Certified correlations of the spin-1 Heisenberg chain with biquadratic exchange

Each site n ∈ ℤ has a spin Sₙ of length 1 (ħ = 1), and

H = Σₙ [Sₙ·Sₙ₊₁ + (Sₙ·Sₙ₊₁)²].

Bound the mean of O = Sₙ·Sₙ₊₃, averaged over n, in every ground state, and then other correlations.

Bounds are rounded outwards (lower ones down, upper ones up). Widths come from the printed bounds.

The spectrum of O runs from −2 to 1. A matrix-product state of bond dimension χ = 48 has energy at most U = 0.2972 per site. A ground state of H is a trial state for H + tΣₙO, so if that operator's energy is at least L(t), then t⟨O⟩ ≥ L(t) − U.

For t = 0.25, that operator is the sum of the translates of

K = 0.18 S₁·S₂ + 0.32 S₂·S₃ + 0.32 S₃·S₄ + 0.18 S₄·S₅ + 0.24 (S₁·S₂)² + 0.26 (S₂·S₃)² + 0.26 (S₃·S₄)² + 0.24 (S₄·S₅)² + 0.125 S₁·S₄ + 0.125 S₂·S₅.

The lowest sectors of K begin at 0.430 for total spin 0, 0.1839 for 1 and 0.331 for 2. So ⟨O⟩ ≥ (0.183 − 0.2972)/0.25 ≥ −0.457.

For t = −0.5, take

K = 0.4 S₁·S₂ + 0.2 S₂·S₃ + 0.4 S₃·S₄ + 0.5 (S₁·S₂)² + 0.5 (S₃·S₄)² − 0.5 S₁·S₄.

The lowest sectors of K begin at 0.275 for total spin 0, −0.094 for 1 and −0.091 for 2. So ⟨O⟩ ≤ (−0.094 − 0.2972)/(−0.5) ≤ 0.783.

Averaged over translations, any state's density matrix on S₁…S₆ has equal marginals on its first and last five spins. Minimizing the energy over all such matrices, at round values of t picked with hindsight from the optimization below, gives:

t | L(t) | ⟨O⟩
−1 | −0.434 | ≤ 0.732
−0.5 | −0.042 | ≤ 0.679
−0.2 | 0.1475 | ≤ 0.749
0.1 | 0.2478 | ≥ −0.494
0.2 | 0.2267 | ≥ −0.353
0.5 | −0.101 | ≥ −0.797

With t optimized for each side, and shown rounded, the interval closes as follows. Each row rests on separate certificates, which are not printed. Widths are fractions of the operator's spectral range.

cluster | L(0) | best t (lower, upper) | ⟨O⟩ | width | time
S₁…S₄ | 0.19999 | 0.161, −0.6113 | −0.459 to 0.716 | 39% | 0.1 s
S₁…S₅ | 0.232 | 0.179, −0.428 | −0.347 to 0.676 | 34% | 0.2 s
S₁…S₆ | 0.232 | 0.179, −0.428 | −0.347 to 0.676 | 34% | 0.3 s

Without any U, S₁…S₆ allows −2 to 1; with U = 1.00001 (χ = 1), −1.902 to 1; with U = 0.437 (χ = 2), −0.941 to 0.868; with U = 0.333 (χ = 4), −0.529 to 0.746; with U = 0.3063 (χ = 8), −0.396 to 0.696.

The same method bounds other means. The last two columns, from the density matrix that gives L(0) and from the trial state, are uncertified.

operator | spectral range | proved on S₁…S₆ | width | at L(0) | trial state
Sₙ·Sₙ₊₁ | 3 | −1.005 to −0.702 | 10% | −0.826 | −0.777
(Sₙ·Sₙ₊₁)² | 3 | 1 to 1.302 | 10% | 1.058 | 1.074
Sₙ·Sₙ₊₂ | 3 | −0.499 to −0.085 | 14% | −0.313 | −0.216
Sₙ·Sₙ₊₃ | 3 | −0.347 to 0.676 | 34% | 0.277 | 0.164
Sₙ·Sₙ₊₄ | 3 | −0.550 to 0.066 | 21% | −0.313 | −0.095

The signs of ⟨Sₙ·Sₙ₊₃⟩ and ⟨Sₙ·Sₙ₊₄⟩ stay open.